Bounds on Be₂Li⁹⁺ (equilateral triangle, R = 0.8 bohr) carried over from other molecules

Two electrons move in the continuum around fixed nuclei: Be(1), Be(2) and Li form an equilateral triangle of side R, where R = 0.8. In atomic units Ĥ = h₁ + h₂ + 1/r₁₂, with h = −∇²/2 − 4/r_Be(1) − 4/r_Be(2) − 3/r_Li. Energies omit the nuclear repulsion, 2·12/0.8 + 16/0.8 = 50. The point group is C2v, with Be(1) at (0, 0.40, −0.19), Be(2) at (0, −0.40, −0.19) and Li at (0, 0, 0.50). How well do certified results for other charges and sizes bound the energy E of its lowest singlet and triplet, with no new integral?

Bounds are rounded outwards (lower ones down, upper ones up), with L/κ and its weighted sum rounded down. Percentages come from the printed numbers.

Let another molecule have the certified lower bound L, and fit on some of these centres when enlarged κ times. Scaling gives κT − ΣZ/r + 1/r₁₂ ≥ L/κ with its charges Z, where T is the kinetic energy. Averaging over equivalent placings shares those charges out. From a library of solved molecules of comparable charge and size, a linear program picks some, with weights w that use no more repulsion than Ĥ has (Σw ≤ 1), and leave a share t = 1 − Σwκ ≥ 0 of T. If charges totalling z are still missing, they and tT are bounded like a hydrogenic atom, which costs z²/t for singlets and 5z²/(8t) for triplets. Then E is at least Σ wL/κ less that cost. Each row names a molecule, its charges and the centres that it is put on, and κ is the first two centres' distance here over that in the molecule (rounded up if irrational).

singlets of diatomics | L | κ | Z at Be(1) | Z at Li | L/κ | w
Be₂⁶⁺ (4, 4) on Be(1), Be(2) | −23.854 | 0.8/1 = 0.8 | 4 | 0 | −29.818 | 0.625
O₂¹⁴⁺ (8, 8) on Be(1), Li | −91.269 | 0.8/0.6 = 4/3 | 4 | 8 | −68.452 | 0.375
weighted sum |  | 1 | 4 | 3 | −44.3058 | 1

No charge is missing, so E ≥ −44.3058.

singlets of up to three centres | L | κ | Z at Be(1) | Z at Li | L/κ | w
Be₂H⁷⁺ (4, 4, 1) on Be(1), Be(2), Li | −29.012 | 0.8/0.8 = 1 | 4 | 1 | −29.012 | 1/3
Be₃¹⁰⁺ (4, 4, 4) on Be(1), Be(2), Li | −38.735 | 0.8/0.8 = 1 | 4 | 4 | −38.735 | 2/3
weighted sum |  | 1 | 4 | 3 | −35.4940 | 1

No charge is missing, so E ≥ −35.4940. From above, the library's best singlet trial function for this shape, that of Li₂He⁶⁺ (3, 3, 2) on Be(1), Be(2), Li, with κ = 0.8, has T ≤ 7.758, 1/r₁₂ ≤ 1.389 and Σ1/r ≥ 3.916 at Be(1)/Be(2) and 2.542 at Li, so E ≤ 7.758/0.8² + (1.389 − 8·3.916 − 3·2.542)/0.8 ≤ −34.834.

triplets of diatomics | L | κ | Z at Be(1) | Z at Li | L/κ | w
Be₂⁶⁺ (4, 4) on Be(1), Be(2) | −22.842 | 0.8/1 = 0.8 | 4 | 0 | −28.553 | 0.625
O₂¹⁴⁺ (8, 8) on Be(1), Li | −88.981 | 0.8/0.6 = 4/3 | 4 | 8 | −66.736 | 0.375
weighted sum |  | 1 | 4 | 3 | −42.8717 | 1

No charge is missing, so E ≥ −42.8717.

triplets of up to three centres | L | κ | Z at Be(1) | Z at Li | L/κ | w
Be₂H⁷⁺ (4, 4, 1) on Be(1), Be(2), Li | −26.672 | 0.8/0.8 = 1 | 4 | 1 | −26.672 | 1/3
Be₃¹⁰⁺ (4, 4, 4) on Be(1), Be(2), Li | −35.182 | 0.8/0.8 = 1 | 4 | 4 | −35.182 | 2/3
weighted sum |  | 1 | 4 | 3 | −32.3454 | 1

No charge is missing, so E ≥ −32.3454. From above, the library's best triplet trial function for this shape, that of Li₂He⁶⁺ (3, 3, 2) on Be(1), Be(2), Li, with κ = 0.8, has T ≤ 10.592, 1/r₁₂ ≤ 0.973 and Σ1/r ≥ 4.135 at Be(1)/Be(2) and 2.231 at Li, so E ≤ 10.592/0.8² + (0.973 − 8·4.135 − 3·2.231)/0.8 ≤ −31.950.

Solving this system directly shows the losses. In brackets is each bound's distance from the direct upper bound, relative to the ionization energy (the ion's ground energy, from a separate trial function, less this level's upper bound: −18.415 + 34.915 = 16.500 for ¹A₁, −18.415 + 32.042 = 13.627 for ³B₂):

spin | direct enclosure | direct, without electron repulsion | carried lower bounds | carried upper bound
singlet | [−34.9160390, −34.9159661] | −36.864 (12%) | −44.3058 (57%), −35.4940 (3.5%) | −34.834 (0.50%)
triplet | [−32.0424141, −32.0423655] | −33.354 (9.6%) | −42.8717 (79%), −32.3454 (2.2%) | −31.950 (0.68%)

The carried bounds alone put the triplet at least 2.4886 above the singlet.